Barta bounds for the 5gφ level of FH⁹⁺ at R = 1.2

An electron in ℝ³ has H = −½Δ − 9/r_A − 1/r_B in atomic units, with A and B fixed 1.2 apart. With ξ = (r_A+r_B)/1.2 and η = (r_B−r_A)/1.2, 5gφ is ρ³e^(3iφ)f(ξ)g(η), in cylindrical ρ and φ, where f has no node and g has one node. We enclose its energy E without any integral.

Bounds are rounded outwards (lower ones down, upper ones up). Gaps come from the printed bounds.

For E = −(25/18)p², 2r_Ar_B(H−E) acts on fg as the sum of
X = −(ξ²−1)∂² − 8ξ∂ + p²(ξ²−1) − 12ξ and Y = −(1−η²)∂² + 8η∂ + p²(1−η²) − 9.6η.
X's lowest eigenvalue α and Y's second β grow with p and cancel at 5gφ, so α + β ≥ 0 at some p proves E ≥ −(25/18)p². Barta's inequality, applied between the nodes, keeps them within the ranges of Xf/f and Yg/g for trial functions with the right numbers of nodes. These ratios have poles unless Xf and Yg vanish at the nodes.

From below, take p = 1.2, t = (ξ−1)/(ξ+1) in [0,1), and f = (ξ+1)^(1) e^(−1.2ξ)h(t). Then Xf/f has the term (2.4×5 − 12)ξ = 0, and the rest is −6.4 − 4t − [t(1−t)²h″ + (4 − 4.8t − 4t²)h′]/h. Put h = exp(∫v dt) with v = 0.42. That makes the rest
−8.08 − 2.1604t + 2.0328t² − 0.1764t³,
whose turning and end values are −8.0800 at t = 0, −8.6837 at 0.57 and −8.3840 at 1. So α ≥ −8.684.
Put g = (η−0.23)exp(∫v dη) with v = ℓ + (η−0.23)(0.05 − 0.01η), where ℓ ≈ 0.9714 has the least degree that makes Yg vanish at 0.23. Then Yg/g = 1.44 − 9.6η − 1.44η² − (1−η²)(0.9737 + 0.0804η − 0.0165η² − 0.0010η³ + 0.0001η⁴) + 8η(0.9599 + 0.0523η − 0.01η²) − (−8.3468 − 1.9628η − 0.1η² + 0.02η³), the last bracket coming from differentiating the factor (η−0.23). That is
8.8132 − 0.0385η + 0.0685η² − 0.0185η³ − 0.0166η⁴ − 0.0010η⁵ + 0.0001η⁶,
whose turning and end values are 8.9234 at η = −1, 8.8070 at 0.35, 8.8096 at 0.80 and 8.8071 at 1. So β ≥ 8.807, α + β ≥ 0.123, and E ≥ −(25/18)(1.2)² ≥ −2.000. Here and below, coefficients are shown rounded, but each step and value uses the exact ones.

From above, take p = 1.18, and f = (ξ+1)^(1.08) e^(−1.18ξ)h(t). Then Xf/f has the term (2.36×5.08 − 12)ξ ≤ −0.0112, and the rest is −6.869 − 4.406t − [t(1−t)²h″ + (4 − 4.56t − 4.16t²)h′]/h. Put h = exp(∫v dt) with v = 0.51. That makes the rest
−8.909 − 2.341t + 2.642t² − 0.260t³,
whose turning and end values are −8.909 at t = 0, −9.453 at 0.48 and −8.868 at 1. Adding the ξ term's −0.0112, α ≤ −8.87.
Put g = (η−0.23)exp(∫v dη) with v = ℓ + (η−0.23)(0.04 − 0.01η), where ℓ ≈ 0.971 has the least degree that makes Yg vanish at 0.23. Then Yg/g = 1.392 − 9.6η − 1.392η² − (1−η²)(0.968 + 0.061η − 0.017η² − 0.0008η³ + 0.0001η⁴) + 8η(0.962 + 0.042η − 0.01η²) − (−8.367 − 1.963η − 0.08η² + 0.02η³)
= 8.791 − 0.001η + 0.012η² − 0.038η³ − 0.018η⁴ − 0.0008η⁵ + 0.0001η⁶,
which runs from 8.825 at η = −1 to 8.746 at 1. So β ≤ 8.83, α + β ≤ −0.04, and E ≤ −(25/18)(1.18)² ≤ −1.933.

At p = 1.2, α's floor −8.684 becomes −10.40 without the coefficient 0.42. At p = 1.2, β's floor 8.807 becomes 6.37 with the node 0.23 at 0.18, 6.74 with the node 0.23 at 0.28, 8.43 without the coefficient 0.05 and 8.796 without the coefficient −0.01. Without (ξ+1)^(1), Xf/f would fall like −2.4ξ and give no bound.

Tuning p, the nodes and the polynomials in the two exponents, of the listed degrees in t and η, gives these bounds on E. It starts from a fit to the finite-difference results below. The slack is how far the floors lie under α and β at the true p.
degrees | lower | upper | gap/(−E) | slack under α, β | time
0, 1 | −2.16 | −1.71 | 23% | 2, 0.4 | 30 ms
0, 2 | −2.12 | −1.71 | 21% | 2, 0.02 | 40 ms
1, 3 | −1.989 | −1.945 | 2.2% | 0.02, 0.002 | 50 ms
1, 4 | −1.989 | −1.946 | 2.2% | 0.02, 3×10⁻⁵ | 60 ms
2, 5 | −1.98704 | −1.98627 | 0.039% | 0.003, <10⁻⁶ | 70 ms
3, 7 | −1.986770 | −1.986682 | 0.0044% | 9×10⁻⁵, <10⁻⁶ | 80 ms
4, 9 | −1.9867637 | −1.9867604 | 0.00017% | 2×10⁻⁵, <10⁻⁶ | 0.1 s

Finite differences, uncertified, give E ≈ −1.98676 and α = −β ≈ −8.818, with g vanishing at η ≈ 0.231.